Delsarte–Yudin bounds for 106 particles on the sphere S⁷ with the Coulomb repulsion 1/r

N = 106 classical particles lie on the unit sphere in ℝ⁸, and r is the chord between two. The energy E sums 1/r over all 5565 pairs, and E₀ is its minimum.

Bounds are rounded outwards (lower ones down, upper ones up). Gaps come from the printed bounds, and shares of the gap are rounded so that they add up.

With t = x·y = 1 − r²/2, a pair has f(t) = 1/(2 − 2t)^(1/2). The zonal polynomials of S⁷ are P₁ = t, P₂ = (8t² − 1)/7, P₃ = (10t³ − 3t)/7, P₄ = (40t⁴ − 20t² + 1)/21, P₅ = (56t⁵ − 40t³ + 5t)/21, P₆ = (896t⁶ − 840t⁴ + 180t² − 5)/231, … By the addition theorem, each structure factor S_k = 1 + (1/53) Σ_pairs P_k(t) is a sum of squares. For h = Σ c_k P_k,
E = 5618 c₀ − 53 h(1) + Σ_pairs (f − h) + 53 Σ_(k≥1) c_k S_k,
so E₀ ≥ 5618 c₀ − 53 h(1) if h ≤ f and c₁, c₂, … ≥ 0.

Where should h touch f? The uniform moments are ⟨t^j⟩ = 0, 1/8, 0, 3/80, 0, 1/64, … If S₁ to S_m vanished, a particle's 105 partners would have Σ t^j = 106⟨t^j⟩ − 1 = −1, 49/4, −1, 119/40, −1, 21/32, … up to j = m. Rule m, the Gauss or Radau quadrature for these sums, puts w partners at each root t of a polynomial. As f's derivatives are nonnegative, its Hermite interpolant there is an h ≤ f. Each has c_k ≥ 0, and proves E₀ ≥ 53 Σ w f. The last column is the rule's own 1 + Σ w P_(m+1)(t), which no real configuration can make negative. All entries are calculated from the unrounded t and w.
m | polynomial | t (w) | f(t) | lower bound | S_(m+1)
1 | 105t + 1 | −0.010 (105) | 0.7038 | 3916 | −14
2 | (t + 1)(416t − 45) | −1 (11.15), 0.108 (93.85) | 0.5000, 0.7488 | 4019.8 | −14
3 | 388t² + 28t − 45 | −0.379 (48.43), 0.306 (56.57) | 0.6022, 0.8490 | 4091.4 | −2.8
4 | (t + 1)(450t² − 34t − 45) | −1 (1.87), −0.281 (56.31), 0.356 (46.82) | 0.5000, 0.6248, 0.8813 | 4101.17 | −1.9
5 | 310t³ + 140t² − 65t − 14 | −0.665 (10.33), −0.175 (54.83), 0.388 (39.84) | 0.5480, 0.6523, 0.9040 | 4104.51 | 1.5
At m = 6, the rule has a root outside (−1, 1). Rule 5 has S₇ = 2.7, S₈ = 0.57, S₉ = −0.084, S₁₀ = 1.3, S₁₁ = 1.3.

For an explicit h of degree 5, round the nodes to −0.7, −0.7, −0.2, −0.2, 0.4, 0.4 (doubled where h is tangent). Calculated unrounded and shown to 6 decimals, f's divided differences are
order 0: 0.542326, 0.542326, 0.645497, 0.645497, 0.912871, 0.912871
order 1: 0.159508, 0.206342, 0.268957, 0.445623, 0.760726
order 2: 0.093669, 0.12523, 0.294443, 0.525172
order 3: 0.063122, 0.15383, 0.384548
order 4: 0.082461, 0.209744
order 5: 0.115711
h = 0.542326 + 0.159508(t + 0.7) + 0.093669(t + 0.7)² + 0.063122(t + 0.7)²(t + 0.2) + 0.082461(t + 0.7)²(t + 0.2)² + 0.115711(t + 0.7)²(t + 0.2)²(t − 0.4)
= 0.706774 + 0.350633t + 0.263257t² + 0.254366t³ + 0.244457t⁴ + 0.115711t⁵
= 0.748849 + 0.441407 P₁ + 0.337299 P₂ + 0.235912 P₃ + 0.12834 P₄ + 0.043392 P₅.
Here f − h = (t + 0.7)²(t + 0.2)²(t − 0.4)² f⁽⁶⁾(ξ)/720 ≥ 0, h(1) = 1.9352 and E₀ ≥ 4104.4.

Rule 5 violates S₉ ≥ 0. Linear programs go further, with h ≤ f proved in interval arithmetic.
degree | k > 5 held at S_k ≈ 0 | nearest shells t (w) with w ≥ 0.01, uncertified | lower bound | next S_k ≤ −0.002 (k ≤ 20) | seconds
9 | 9 | −0.364 (4.44), −0.164 (51.57), 0.389 (39.61) | 4104.55 | – | 0.04

The best of 990 numerical descents has, numerically, 7 kinds of site, with t from −0.886 to 0.582. Its verified energy gives 4104.55 ≤ E₀ ≤ 4105.71. Random positions average 4187.95, so the correlation energy (the amount that the upper bound saves) is 82.24. Relative to the correlation energy, the gap is 231% at degree 1, 104% at 2, 17% at 3, 5.5% at 4, 1.5% at 5 and 1.4% at 9.

Of the remaining gap of 1.16, Σ (f − h) supplies 53.6% (all shares are uncertified, and from unrounded values). Here the trial's pairs are assigned to the relaxed optimum's nearest shell in t:
r | partners, relaxed | partners, trial | share of gap
1.105 | 39.6 | 41.08 | 40.2%
1.526 | 51.6 | 40.68 | 1.9%
1.652 | 4.44 | 15.06 | 0.1%
1.830 | 9.38 | 8.19 | 11.4%
The S_k supply 46.4%. Forbidding P_k at degree 9 adds the last column to the relative gap. A 0 means zero within the solvers' tolerance.
k | c_k | relaxed S_k | trial S_k | share of gap | loss
1 | 0.442 | 0 | 1.1×10⁻⁹ | under 0.1% | 1000%
2 | 0.338 | 0 | 0.00074 | 1.1% | 214%
3 | 0.238 | 0 | 0.0012 | 1.3% | 89%
4 | 0.131 | 0 | 0.037 | 22.5% | 15%
5 | 0.0499 | 0 | 0.0079 | 1.8% | 3.6%
6 | 0 | 1.5 | 1.9 | 0% | 0
7 | 0 | 2.6 | 1.9 | 0% | 0
8 | 0 | 0.57 | 0.63 | 0% | 0
9 | 0.00899 | 0 | 0.48 | 19.7% | 0.048%

No slack term can exceed the gap, so a ground state has every r ≥ 0.33 (by interval bounds on the last f − h; the trial's least is 0.915) and S₁ ≤ 1.16/(53c₁) ≤ 0.050, or |Σx| ≤ 2.4.